The transverse-field Ising model on a polyhedron of 6 triangles and 6 quadrilaterals, at Γ = 3

With Pauli matrices on 11 sites, H = C − Γ Σ Xᵢ and C = Σ J ZᵢZⱼ over 21 bonds:
J = 2 on 1–6, 2–6, 2–10, 4–6, 4–8, 5–8, 8–9, 9–10, 10–11
J = 1 on 1–10, 5–6, 8–11
J = −1 on 1–2, 2–3, 3–4, 3–9, 4–5, 6–7, 7–8, 7–10, 9–11
Bound the lowest energy E₀.

Bounds are rounded outwards (lower ones down, upper ones up), and the values g(b) are rounded down before they are summed. Errors come from the printed bounds.

C is least, −30, in 2 configurations, such as {6,7,8,10} down. So −30 − 11×3 = −63 ≤ E₀ ≤ −33, the energy with every X = 1. Give each site half of its bonds' energy, of size at most ½Σ|J|. Xᵢ anticommutes with that, so E₀ ≥ −2×√(3² + 1.5²) − 3×√(3² + 2²) − 3×√(3² + 3²) − 3×√(3² + 4²) ≥ −45.253.

No off-diagonal element is positive, so E₀ ≥ min Hψ/ψ over configurations, for any ψ > 0 (Barta). Take ψ = r^(C/2) with r = 0.8582. If flipping site i raises C by 2bᵢ, then Hψ/ψ = Σ g(bᵢ) with g(b) = −b/2 − 3×0.8582ᵇ, which is at least −4.883 at b = 8, −4.199 at 6, −3.628 at 4, −3.397 at 3, −3.21 at 2, −3.075 at 1, −3 at 0, −2.996 at −1, −3.074 at −2, −3.247 at −3, −3.531 at −4, −4.51 at −6, −6.196 at −8. The worst configuration at 8 of the 24 values of C:
C | configurations | down spins of the worst | Hψ/ψ
−30 | 2 | {6,7,8,10} | 3g(8) + 3g(6) + 3g(4) + 2g(3) ≥ −44.924
−24 | 4 | {3,6,7,8,10} | 3g(8) + 6g(4) + g(3) + g(−3) ≥ −43.061
−22 | 6 | {1…5,9} | g(8) + 3g(6) + 4g(4) + 2g(3) + g(−4) ≥ −42.317
−8 | 156 | {3,6,7,8} | 2g(8) + 2g(4) + g(2) + g(1) + 3g(0) + g(−3) + g(−8) ≥ −41.75
0 | 258 | {3,5,6,7,8} | g(6) + g(4) + 2g(2) + g(1) + 3g(0) + g(−3) + g(−4) + g(−8) ≥ −39.296
8 | 126 | {3,6,7} | g(8) + g(2) + 3g(0) + g(−1) + g(−2) + g(−3) + g(−4) + 2g(−8) ≥ −42.333
18 | 4 | {7} | g(3) + 6g(−2) + g(−3) + 3g(−8) ≥ −43.676
24 | 2 | {3,7} | 3g(−2) + 2g(−3) + 3g(−4) + 3g(−8) ≥ −44.897
The other 16 values of C give at least −42.891, so Barta's bound is E₀ ≥ −44.924.

The eigenvector certifies −40.12570 ≤ E₀ ≤ −40.12569. It has mean X ≈ 0.63, and weight ≈ 0.30 on the 2 minima of C. Optimized Barta and Rayleigh bounds, with sizes counted after symmetry, and errors from that upper end relative to the 7.12569 that it gains below −33:
  log ψ ∝ C (1 parameter): −44.914 (67%) and −39.347 (11%)
  a weight per bond (7 parameters): −43.099 (42%) and −39.419 (9.9%)
  + ZᵢZⱼ at distance 2 (16 parameters): −41.544 (20%) and −39.949 (2.5%)
  + all ZᵢZⱼ (19 parameters): −41.257 (16%) and −39.991 (1.9%)
  + any function of each bᵢ (30 parameters, 0.2 s): −40.485 (5.0%) and −40.085 (0.57%)
Minimizing ⟨H⟩ subject only to ⟨O†O⟩ ≥ 0 needs no enumeration. It gives −40.956 (12%; 62 moments) with O spanned by 1 and single Paulis, −40.956 (12%; 170 moments) with bond ZZ too and −40.233 (1.5%; 1315 moments, 2 s) with all bond strings.

The two simple lower bounds at other fields, each retuned:
Γ | anticommutation ≥ | r | Barta ≥ | E₀ ≤
0.25 | −30.15 | 0.603 | −30.26 | −30.07
1 | −32.17 | 0.735 | −32.40 | −31.13
10 | −114.45 | 0.951 | −114.01 | −111.29